Boundary terms in a cluster bound for the Hubbard model on a chain with triangles and four sites per cell at n = 3/2

Spin-½ electrons move on an infinite one-dimensional lattice with sites A, B, C and D in each cell. Each cell's bonds, with the far end's cell offset in brackets, are of three types:
  α: A–B, A–B(1)
  β: B–C, B–D
  γ: C–D
Coordination numbers are 2 for A, C and D, and 4 for B.

  H = −Σ_bonds t T_ij + Σ_sites U d_i,

with T_ij = Σ_σ (c†_iσ c_jσ + h.c.), n_i = n_i↑ + n_i↓ and d_i = n_i↑ n_i↓. Here t = 1 and U = 12. There are n = 3/2 electrons per site, or 6 per cell, and e is the ground-state energy per site.

Take the cluster A0 B0 C0 D0 B1, with sites numbered 1 to 5 in that order. Sites are named by position, so B1 is site B of cell 1. Which equalities between the means of equivalent operators raise its lower bound on e most, starting from equal weights?

Bounds are rounded outwards (lower ones down, upper ones up). Gaps and percentages come from the printed numbers.

Averaging a ground state over the lattice's symmetries keeps its energy and gives equivalent terms equal means. The equivalent sites are C ~ D. So if a cluster operator h has the same total coefficient, for each type of term, as one cell of H − μ Σ n_i, then 4e − 6μ = ⟨h⟩, which is at least the lowest level λ of h over all sectors of particle number and Sᶻ. Each bound has its own best μ, and a cluster's means refer to a mixture of the lowest states of h with the right density. The cluster has the bonds α 12 15, β 23 24, γ 34. Equal weights give
  h = −(T_12 + T_15 + T_23 + T_24 + T_34) + 12(d_1 + d_3 + d_4) + 6(d_2 + d_5) − μ[(n_1 + n_3 + n_4) + 0.5(n_2 + n_5)],
and e ≥ 5.2339 at μ ≈ 12.94. The largest sector has 100 states. Some of the means that should agree are (uncertified)
  d_2 0.308, d_5 0.411;
  T_12 0.766, T_15 0.944;
  n_2 1.292, n_5 1.408.

Upper bounds come from trial states. Uncorrelated sites, filled at random so as to minimize just the on-site terms, have energy 6. A Hartree–Fock state (local spins up to 0.29, a net spin of 0.25 per site) gives e ≤ 5.3141. Matrix-product states of bond dimension 16, 40 and 100 give e ≤ 5.3001, 5.2990 and 5.2988. A gap is the distance from a lower bound to 5.2988, relative to the energy 6 − 5.2988 = 0.7012 gained over the uncorrelated sites.

If operators F and G are equivalent in the lattice, a multiple of F − G may be added to h, and the best one forces ⟨F⟩ = ⟨G⟩. Below, operators are averaged over the permutations generated by (3 4). We write S_i for the spin at i, X_ij = Σ_σ (c†_iσ c_jσ + h.c.) n_i,−σ and Y_ij = Σ_σ (c†_iσ c_jσ + h.c.)(n_i,−σ − n_j,−σ)². For the five types of operator whose means disagree most, among simple ones on up to three orbitals, imposing just the most violated relation gives
  X_51 − X_21, with mean 0.310: e ≥ 5.2458;
  n_2 S_1·S_5 − n_5 S_1·S_2, with mean 0.227: e ≥ 5.2432;
  X_15 − X_12, with mean 0.219: e ≥ 5.2419;
  T_15 − T_12, with mean 0.178: e ≥ 5.2402;
  Y_12 − Y_15, with mean 0.174: e ≥ 5.2433.
Each step below makes such trials and keeps the best, reoptimizing all coefficients. An arrow is a translation, and ~ another symmetry.
step | F | G | their sites | ⟨F⟩, ⟨G⟩ before | both after | lower bound | its rise as a share of the starting gap
1 | X_51 | X_21 | B1 A0 ~ B0 A0 | 0.899, 0.589 | 0.695 | 5.2458 | 18%
2 | n_5 T_12 | n_2 T_15 | B1 A0 B0 ~ B0 A0 B1 | 1.293, 1.055 | 1.166 | 5.2496 | 5.9%
3 | n_1 n_5 | n_1 n_2 | A0 B1 ~ A0 B0 | 2.103, 2.090 | 2.087 | 5.2496 | 0%
4 | n_5 S_1·S_2 | n_2 S_1·S_5 | B1 A0 B0 ~ B0 A0 B1 | −0.200, −0.208 | −0.203 | 5.2497 | 0.2%

Steps 1, 2, 3 and 4 bring in operators that h did not contain. Rounded to three decimals, the final certificate, at μ = 12.947, adds to h
  0.424(X_51 − X_21) + 0.107(n_5 T_12 − n_2 T_15) + 0.035(n_1 n_5 − n_1 n_2) + 0.073(n_5 S_1·S_2 − n_2 S_1·S_5).
With 0, 1, 2, … electrons the lowest levels are about 0.00, −14.24, −27.53, −39.90, −47.01, −53.22, −55.60, −56.683, −56.683, −56.63, −55.58. The proved minimum gives e ≥ [−56.6832 + 12.947 × 6]/4 = 5.2497.

Optimizing the weights of H's terms imposes 3 relations and gives 5.2497. Whole families, with P_ij = c†_i↑ c†_i↓ c_j↓ c_j↑ + h.c., S_ij = ½ c†_i σ c_j + h.c. (σ being the Pauli matrices) and R_kij = c†_k↑ c†_k↓ (c_i↓ c_j↑ + c_j↓ c_i↑) + h.c., add next to nothing to that. The trials were of n_i n_j, X_ij, n_i d_j, d_i d_j, n_k T_ij, d_k T_ij, S_i·S_j, Y_ij, R_kij, n_k S_i·S_j, d_k S_i·S_j, P_ij and S_k·S_ij, alone and in combination.

The gap 0.0491 of the best bound splits among the terms of H by the difference of their uncertified means:
term | coefficient per site | mean in the bound | in the best trial state | part of the gap
d_i on A | 3 | 0.58974 | 0.70007 | 0.331
d_i on B | 3 | 0.39106 | 0.45825 | 0.202
d_i on C and D | 6 | 0.51552 | 0.42310 | −0.555
T_ij on α bonds | −0.5 | 0.81116 | 0.60531 | 0.103
T_ij on β bonds | −0.5 | 0.45925 | 0.40122 | 0.029
T_ij on γ bonds | −0.25 | 0.60230 | 0.84604 | −0.061

Result: 5.2497 ≤ e ≤ 5.2988, a gap of 7.0%. The lower bound comes from step 4, as worked above. The best mean-field energy found, 5.3141, is too high by 0.0153 to 0.0644.